Consistent marginals for the spin-(1, ½, 1) Heisenberg double comb

Each cell n ∈ ℤ has spins aₙ, bₙ and cₙ of lengths 1, ½ and 1 (ħ = 1), and

H = Σₙ [bₙ·bₙ₊₁ + 2 (aₙ·bₙ + bₙ·cₙ)].

Bound the ground-state energy per cell, e, by requiring a cluster's density matrix to look translation invariant.

Gaps and percentages come from the printed, rounded numbers, unless stated otherwise.

On the consecutive sites a₁, b₁, c₁, a₂, b₂, c₂, a₃ (written a₁…a₃), sharing each term equally among its copies gives

K = b₁·b₂ + a₁·b₁ + a₂·b₂ + b₁·c₁ + b₂·c₂,

whose translates add up to H. The lowest sectors of K begin at −3.164 for total spin 0 (21 multiplets), −3.1995 for 1 (51) and −3.164 for 2 (55). So e ≥ −3.1995 (bounds are verified and rounded outwards). Averaged over translations, the true state has the same reduced density matrix (marginal) on a₁…a₂ and a₂…a₃, and minimizing ⟨K⟩ under that condition raises the bound to −3.1696. To see what matters, each row below requires one more operator to have the same mean on all its copies in the cluster. Each was picked for its gain and simplicity, from up to 13 tried at that step.

operator | copies' means in the previous optimal density matrix | e ≥ | part of the full gain so far | lost if only this row is dropped (from unrounded values)
bₙ·aₙ₊₁ | 0.49, 0.00 | −3.1791 | 68% | 35%
{aₙ·cₙ, cₙ·aₙ₊₁} (anticommutator) | −2.35, −2.48 | −3.1765 | 77% | under 0.1%
cₙ·aₙ₊₁ | −1.194, −1.157 | −3.1763 | 78% | 1%
{aₙ·cₙ, cₙ·bₙ} (anticommutator) | −1.482, −1.472 | −3.1747 | 83% | 9%
aₙ·cₙ | 0.995, 0.999 | −3.1738 | 86% | 11%
{bₙ·aₙ, aₙ·cₙ} (anticommutator) | −1.481, −1.468 | −3.1714 | 94% | 8%
aₙ·aₙ₊₁ | −1.211, −1.221 | −3.1710 | 95% | 1%

The multipliers of these conditions add terms that cancel between translates. Rounded, they give the certificate

K′ = b₁·b₂ + a₁·b₁ + a₂·b₂ + b₁·c₁ + b₂·c₂ + 0.48 b₁·a₂ − 0.48 b₂·a₃ + 0.06 c₁·a₂ − 0.06 c₂·a₃ − 0.44 {a₁·c₁, c₁·b₁} + 0.44 {a₂·c₂, c₂·b₂} − 0.72 a₁·c₁ + 0.72 a₂·c₂ − 0.35 {b₁·a₁, a₁·c₁} + 0.35 {b₂·a₂, a₂·c₂} + 0.06 a₁·a₂ − 0.06 a₂·a₃.

The multiplier of {aₙ·cₙ, cₙ·aₙ₊₁} rounds to zero. The lowest sectors of K′ begin at −3.155 for total spin 0, −3.17121 for 1, −3.143 for 2 and −3.166 for 3. So e ≥ −3.1713. The last row's −3.1710 uses the multipliers before rounding, and the full −3.1696 uses all the conditions, in separate certificates.

Matrix-product states of bond dimension χ give e ≤ −3.118 (χ = 2), −3.128 (χ = 4), −3.137 (χ = 8), −3.1406 (χ = 16) and −3.1410 (χ = 32). The best product state found has −2.2500, so the correlation energy is about 0.8910. The table's three lower bounds impose no condition, equal means for the terms of H, and equal marginals. The gap from the third to −3.1410 is given relative to the correlation energy.

best cluster tried of each length | states | no condition | terms of H | marginals | gap | time
b₁…b₂ | 36 | −4.123 | −4.123 | −4.123 | 110% | 0.4 s
a₁…b₂ | 108 | −3.481 | −3.1995 | −3.1995 | 6.6% | 0.08 s
a₁…c₂ | 324 | −3.1995 | −3.1995 | −3.1995 | 6.6% | 0.1 s
a₁…a₃ | 972 | −3.1995 | −3.1995 | −3.1696 | 3.2% | 0.4 s
c₁…a₄ | 2916 | −3.1995 | −3.1995 | −3.160 | 2.1% | 1 s
a₁…c₃ | 5832 | −3.161 | −3.155 | −3.1493 | 0.93% | 6 s

Hence −3.1493 ≤ e ≤ −3.1410. The lower bound comes from the marginals on a₁…c₃, by a separate certificate that is not printed. On a₁…c₃, operators outside H close 41% of the gap left at −3.155.

uncertified mean (a selection) | optimum on 7 spins | on 9 | trial state
bₙ·bₙ₊₁ | −0.209 | −0.179 | −0.169
aₙ·bₙ | −0.738 | −0.743 | −0.743
bₙ·cₙ | −0.742 | −0.743 | −0.743
bₙ·aₙ₊₁ | 0.414 | 0.404 | 0.381
{aₙ·cₙ, cₙ·aₙ₊₁} | −2.382 | −2.227 | −2.097
cₙ·aₙ₊₁ | −1.174 | −1.114 | −1.049
{aₙ·cₙ, cₙ·bₙ} | −1.480 | −1.485 | −1.486
aₙ·cₙ | 0.999 | 1.000 | 1.000

The optimum has entropy 1.63 bits on a₁…a₃ but 2.42 on a₁…a₂, a drop that no translation-invariant state can have. On a₁…c₃ the drop is 0.34 bits.

With coefficient g on O = aₙ·bₙ + bₙ·cₙ, equal marginals within c₁…a₄ and freshly optimized trial states with χ ≤ 16 give:

g | e ≥ | e ≤ | product state | gap | ⟨O⟩ at the optimum | in the trial state
0.5 | −1.054 | −0.965 | −0.750 | 41% | −1.084 | −1.332
1 | −1.700 | −1.667 | −1.250 | 7.9% | −1.408 | −1.447
2 | −3.160 | −3.1406 | −2.2500 | 2.2% | −1.482 | −1.486
3 | −4.648 | −4.631 | −3.250 | 1.2% | −1.493 | −1.494
4 | −6.143 | −6.126 | −4.250 | 0.91% | −1.496 | −1.496